Randomly cut springs in a harmonic anisotropic triangular lattice: the zero-point energy

Atoms of mass 1 on the infinite anisotropic triangular lattice (parallel chains, joined by zigzag bonds) have one displacement x each. A site has 2 chain bonds and 4 zigzag bonds. A bond costs ½K(x_i − x_j)², with K = 4 (chain) and 1 (zigzag). Independently, with probability 1/2, each bond is removed.
Bound the quantum ground-state energy per atom, e, with ħ = 1.

Bounds and ranges, including those in percent, are rounded outwards (lower ends down, upper ends up). Gaps and other percentages come from the printed bounds.

Let ξ = 1 or 0 be the factor on a bond's stiffness, so that ξ_k = ⟨ξᵏ⟩ = 1/2 for every k ≥ 1. With D the force-constant matrix in mass-weighted coordinates, e = ½ tr √D per atom. This is 1.65722 to 1.65727 if every ξ = 1, and 0 if every ξ = 0. It is jointly concave in the ξ's and, as a trace norm, jointly convex in their square roots. By Jensen's inequality, the uniform crystal with ξ = 1/2 gives e ≤ 1.172, and that with ξ = 1/4 = ⟨√ξ⟩² gives e ≥ 0.828. The latter is also the energy of two pure domains, up to rounding.

At most μ₀ = 1 mode per atom can have ω > 0. The moments μ_k = tr Dᵏ per atom are sums over closed walks on the springs. Staying on one has the weight K(1/m_i + 1/m_j), and stepping to another at the same atom ±K/m. Using one bond j times brings a factor ξ_j:
μ₁ = 12ξ₁ = 6
μ₂ = 72ξ₂ + 108ξ₁² = 63
μ₃ = 528ξ₃ + 1800ξ₁ξ₂ + 648ξ₁³ = 795
μ₄ = 4128ξ₄ + 17088ξ₁ξ₃ + 7020ξ₂² + 21816ξ₁²ξ₂ + 1824ξ₁⁴ = 10932
μ₅ = 32832ξ₅ + 165600ξ₁ξ₄ + 135000ξ₂ξ₃ + 260280ξ₁²ξ₃ + 201600ξ₁ξ₂² + 146880ξ₁³ξ₂ − 8640ξ₁⁵ = 158211

Now 2e sums ω over the modes, and μ_k sums ω²ᵏ. By Hölder's inequality, e ≤ ½√(μ₀μ₁) ≤ 1.2248 and e ≥ ½√(μ₁³/μ₂) ≥ 0.9258. Polynomials that are nonnegative for ω ≥ 0 and have no odd power beyond ω, summed over the modes, do better:
(ω − 1.5)²(ω − 3.5)²(ω² + 10ω + 30.25) = ω⁶ − 34.25ω⁴ + 576.4375ω² − 1312.5ω + 833.765625 ≥ 0, so 2625e ≤ 833.765625μ₀ + 576.4375μ₁ − 34.25μ₂ + μ₃, or e ≤ 1.1161.
ω(ω − 2)²(ω − 4)²(11ω³ + 132ω² + 556ω + 864) = 11ω⁸ − 456ω⁶ + 6576ω⁴ − 47360ω² + 55296ω ≥ 0, so 110592e ≥ 47360μ₁ − 6576μ₂ + 456μ₃ − 11μ₄, or e ≥ 1.0139.

Such polynomials with n double roots need the moments up to μ_2n, and the best roots are Gauss nodes. The moments are exact, from an expansion in the fluctuations of ξ with the listed number of terms.
n | μ_2n/μ_(2n−1) | terms | e ≥ | e ≤ | gap/upper bound | seconds from n − 1 to n
2 | 13.8 | 224 | 1.023 | 1.116 | 8.3% | 0.002
3 | 15.0 | 2444 | 1.055 | 1.098 | 3.9% | 0.006
4 | 15.7 | 25037 | 1.0667 | 1.0910 | 2.2% | 0.05
5 | 16.1 | 248855 | 1.0730 | 1.0881 | 1.4% | 0.7
6 | 16.4 | 2425596 | 1.0760 | 1.0865 | 0.97% | 14
In all, 1.0760 ≤ e ≤ 1.0865.

The random mixture lies 29.8% to 31.2% above two pure domains. At other probabilities, with n = 5:
probability | μ₁ | μ₂ | e ≥ | e ≤ | excess over domains
0.1 | 10.8 | 152.28 | 1.5559 | 1.5602 | 4.3% to 4.7%
0.25 | 9 | 114.75 | 1.3949 | 1.4008 | 12.2% to 12.8%
0.75 | 3 | 24.75 | 0.6276 | 0.6437 | 51.4% to 55.4%
0.9 | 1.2 | 8.28 | 0.27185 | 0.27341 | 64.0% to 65.0%